Density-matrix conditions for the indenyl cation in the Hubbard model

The neutral parent is C₉H₇, with the SMILES [CH]1C=Cc2ccccc21. Its nine carbons, numbered in that order, have one π orbital each, and the 10 bonds are 1–2–…–9, 1–9 and 4–9. The Hamiltonian is H = −t Σ hᵢⱼ + U Σ nᵢ↑nᵢ↓, where hᵢⱼ = Σσ (c†ᵢσ cⱼσ + h.c.) hops along a bond. Here t = 1 and U = 1.5, so energies are in units of t.

We bound E₀, the lowest energy of this finite lattice model with eight π electrons and any spin, by minimizing ⟨H⟩ under conditions that every two-electron density matrix obeys. The dual solutions are verified in interval arithmetic.

Bounds are rounded outwards (lower ones down, upper ones up). Gaps, gains and their percentages come from the printed numbers.

The Hückel levels are −2.323, −1.545, −1.194, −0.729, −0.295, 0.902, 1.295, 1.695 and 2.194, so eight free electrons close a shell below a gap of 0.434. The best determinant found gives E₀ ≤ −8.8539 and a Lanczos vector of spin 0 over 15,876 determinants gives E₀ ≤ −9.1753, a correlation energy of 0.3214.

Averaged over spin rotations and the symmetry (1↔3, 4↔9, 5↔8, 6↔7), the one- and two-electron density matrices have 906 distinct entries, which fix ⟨H⟩ and are tied by ⟨Σnᵢ⟩ = 8 and ⟨c†c(Σnᵢ − 8)⟩ = 0. Condition D asks for ⟨A†A⟩ ≥ 0 for every combination A of products cc, which gives blocks of 45 singlet and 36 triplet pairs. Alone, it lets all 28 electron pairs take the ground state of two electrons with the one-body terms divided by 7. That energy is at least −0.6068 for a singlet and −0.5526 for a triplet, so E₀ ≥ 28×(−0.6068) = −16.9904. This puts 7.26 electrons in one orbital.

Q does the same for c†c†, and G for c†c less a constant, with 81 charge and 81 spin operators. T1 and T2 ask for ⟨A†A + AA†⟩ ≥ 0 with A made of ccc or of c†cc, in which three-electron terms cancel. Here their terms lie on at most two atoms or on one of the 13 connected triples. Symmetry splits the blocks further.

conditions | largest block | seconds | E₀ ≥ | gap/correlation energy
DQ | 25 | 1.0 | −9.935 | 236%
DG | 41 | 3.1 | −9.310 | 42%
DQG | 41 | 4.0 | −9.2741 | 31%
DQG + T1 | 49 | 5.5 | −9.2629 | 27%
DQG + T2 terms within a bond | 41 | 4.3 | −9.2741 | 31%
DQG + T2 terms on any two atoms | 113 | 6.6 | −9.2635 | 27%
DQG + T1 + T2 | 152 | 13 | −9.2329 | 18%

The optima found violate the missing conditions by these lowest eigenvalues, for A with a unit vector of coefficients over distinct products of spin orbitals.

optimum | Q (singlet, triplet) | G (charge, spin) | T1 (spin ½, 3/2) | T2 (spin ½, 3/2)
D | −2.8, −2.8 | −3.3, −22 | −2.5, −1.9 | −12, −12
DQ | imposed | −0.18, −0.18 | −0.052, −0.018 | −0.22, −0.16
DG | −0.079, −0.0064 | imposed | −0.033, ≥ 0 | −0.035, −0.0043
DQG | imposed | imposed | −0.0035, ≥ 0 | −0.0065, −0.0035
DQG + T1 | imposed | imposed | imposed | −0.0049, −0.0038

A most violated T2 operator at the DQG optimum has 20%, 67% and 13% of its weight on one, two and three atoms. Of the 0.0412 that T1 and T2 gain together, T1 alone brings 27% and T2 within bonds 0%. Taking one block out of DQG lowers its unrounded bound by 0.172 for G's spin block, 0.042 for D's singlets, 0.038 for G's charge block, 0.031 for Q's singlets and 0.015 for D's triplets, and by under 0.001 for Q's triplets. Some of the uncertified optimal moments compare with the symmetry-averaged trial state's as follows.

moment | DQ | DQG | all five | trial state
⟨n₁⟩ | 0.775 | 0.759 | 0.762 | 0.739
⟨n₂⟩ | 0.970 | 0.989 | 0.987 | 1.001
⟨n₄⟩ | 0.980 | 0.993 | 0.992 | 1.005
⟨n₅⟩ | 0.847 | 0.836 | 0.836 | 0.831
⟨n₆⟩ | 0.913 | 0.917 | 0.916 | 0.924
⟨n₁↑n₁↓⟩ | 0.034 | 0.080 | 0.086 | 0.091
⟨n₂↑n₂↓⟩ | 0.105 | 0.186 | 0.190 | 0.205
⟨n₄↑n₄↓⟩ | 0.113 | 0.188 | 0.196 | 0.211
⟨n₅↑n₅↓⟩ | 0.057 | 0.111 | 0.119 | 0.124
⟨n₆↑n₆↓⟩ | 0.081 | 0.145 | 0.151 | 0.161
⟨h₁₂⟩ | 1.238 | 1.252 | 1.253 | 1.283
⟨h₁₉⟩ | 0.787 | 0.809 | 0.815 | 0.780
⟨h₄₅⟩ | 1.255 | 1.255 | 1.267 | 1.294
⟨h₄₉⟩ | 0.966 | 1.010 | 1.008 | 1.041
⟨h₅₆⟩ | 1.018 | 1.047 | 1.050 | 1.028
⟨S₁·S₂⟩ | −0.371 | −0.210 | −0.208 | −0.205
⟨S₁·S₉⟩ | −0.149 | −0.084 | −0.083 | −0.067
⟨S₄·S₅⟩ | −0.389 | −0.214 | −0.214 | −0.215
⟨S₄·S₉⟩ | −0.239 | −0.138 | −0.134 | −0.134
natural occupation 3 | 1.953 | 1.940 | 1.945 | 1.953
natural occupation 4 | 1.847 | 1.869 | 1.855 | 1.952
natural occupation 5 | 0.107 | 0.129 | 0.147 | 0.058
natural occupation 6 | 0.047 | 0.037 | 0.031 | 0.028

As U varies, the first three rungs give these lower bounds.

U | best determinant | trial spin | E₀ ≤ | DQ | DG | DQG | last gap/correlation energy
−4 | −20.259 | 0 | −21.464 | −113.016 | −21.871 | −21.840 | 31%
1 | −9.759 | 0 | −9.901 | −10.323 | −9.957 | −9.943 | 30%
2 | −7.965 | 0 | −8.521 | −9.640 | −8.775 | −8.710 | 34%
4 | −5.387 | 0 | −6.575 | −8.935 | −7.403 | −7.269 | 58%
8 | −3.488 | 0 | −4.727 | −8.336 | −6.319 | −6.078 | 109%
16 | −2.618 | 1 | −3.548 | −7.916 | −5.735 | −5.362 | 195%